The best order of 6 unequal ions in a linear harmonic trap

6 classical particles move on the x axis: 5 of kind A (charge q = 2, trap energy x²) and 1 of kind B (charge q = 3, trap energy 1.5x²). A pair at distance r adds qq′/r. Find the order in the ground state, and enclose its energy E₀.

Bounds, including the cost of other orders, are rounded outwards (lower ones down, upper ones up), and the closest rival's energy down and its slack up. Percentages come from the printed bounds.

Clusters first. Write each trap energy as kx²/2. The k total 13, so Lagrange's identity bounds the trap energy below by Σ_pairs kk′r²/26, and each pair can be minimized alone.
pair | number | energy | best r | minimum
AA | 10 | (2/13)r² + 4/r | 2.351 | 2.5517
AB | 5 | (3/13)r² + 6/r | 2.351 | 3.8276
So E₀ ≥ 44.65. The sum of a triple's three such pair energies has the minimum (certified as below) AAA 8.541 (×10), ABA 11.252 (×10). Each pair lies in 4 triples, and dividing the total by 4 gives E₀ ≥ 49.48. The 15 clusters of 4, divided by 6, give 53.31. The 6 clusters of 5, divided by 4, give 56.28.

In a fixed order each pair energy is convex in x′ − x, so it lies above its tangent at trial positions, a constant force qq′/r². The particles then decouple. With G the net force on one from the others, minimizing kx²/2 − Gx gives E ≥ E_trial − Σ (kx − G)²/(2k) for that whole order. Take AAABAA at −2.66, −1.57, −0.62, 0.44, 1.55, 2.64. For each later particle, a row gives the distance, the pair energy and the force on that particle.
A₁ | 1.09, 3.6697, 3.3667 | 2.04, 1.9608, 0.9612 | 3.1, 1.9355, 0.6243 | 4.21, 0.9501, 0.2257 | 5.3, 0.7547, 0.1424
A₂ | 0.95, 4.2105, 4.4321 | 2.01, 2.9851, 1.4851 | 3.12, 1.2821, 0.4109 | 4.21, 0.9501, 0.2257
A₃ | 1.06, 5.6604, 5.34 | 2.17, 1.8433, 0.8495 | 3.26, 1.227, 0.3764
B₄ | 1.11, 5.4054, 4.8697 | 2.2, 2.7273, 1.2397
A₅ | 1.09, 3.6697, 3.3667
particle | G | kx | slack
A₁ | −5.3203 | −5.32 | 2.3×10⁻⁸
A₂ | −3.1871 | −3.14 | 0.00055
A₃ | −1.1726 | −1.24 | 0.0011
B₄ | 1.34 | 1.32 | 6.7×10⁻⁵
A₅ | 2.9891 | 3.1 | 0.0031
A₆ | 5.3509 | 5.28 | 0.0013
The rows' pair energies sum to 9.2708 + 9.4278 + 8.7307 + 8.1327 + 3.6697, and the trap adds 19.5874. The minimum for AAABAA is therefore in [58.8129, 58.8191].

trial for AAABAA | lower | upper | gap/E₀
equal spacing 1.1 from −2.75, matched to the equilibrium | 57.9 | 59.1 | 2.0%
equilibrium rounded to 0.1 | 58.36 | 58.86 | 0.85%
equilibrium rounded to 0.01 | 58.8129 | 58.8191 | 0.011%
equilibrium rounded to 0.001 | 58.818546 | 58.818572 | 4.4×10⁻⁵%
Measured from the final upper bound, the cluster bounds leave 24%, 16%, 9.4% and 4.3%.

The closest rival, AAAABA, taken at −2.67, −1.59, −0.64, 0.27, 1.34, 2.61, has the unbalanced forces −0.039, 0.095, −0.057, −0.062, 0.103, −0.021, so it can't go below its energy less its slack, 58.992 − 0.007 = 58.985. Certifying all 3 orders (up to reflection) at their equilibria, in interval arithmetic, took under 0.01 s.
rank | order | spacings | E, at least
1 | AAABAA | 1.09, 0.95, 1.06, 1.11, 1.10 | 58.818568
2 | AAAABA | 1.09, 0.95, 0.91, 1.08, 1.27 | 58.992
3 | AAAAAB | 1.08, 0.94, 0.90, 0.92, 1.17 | 59.418
The first equilibrium's energy is at most 58.818569. So 58.818568 ≤ E₀ ≤ 58.818569, and the ground state is AAABAA. Any inequivalent order costs at least 0.17 more, about 0.29% of E₀.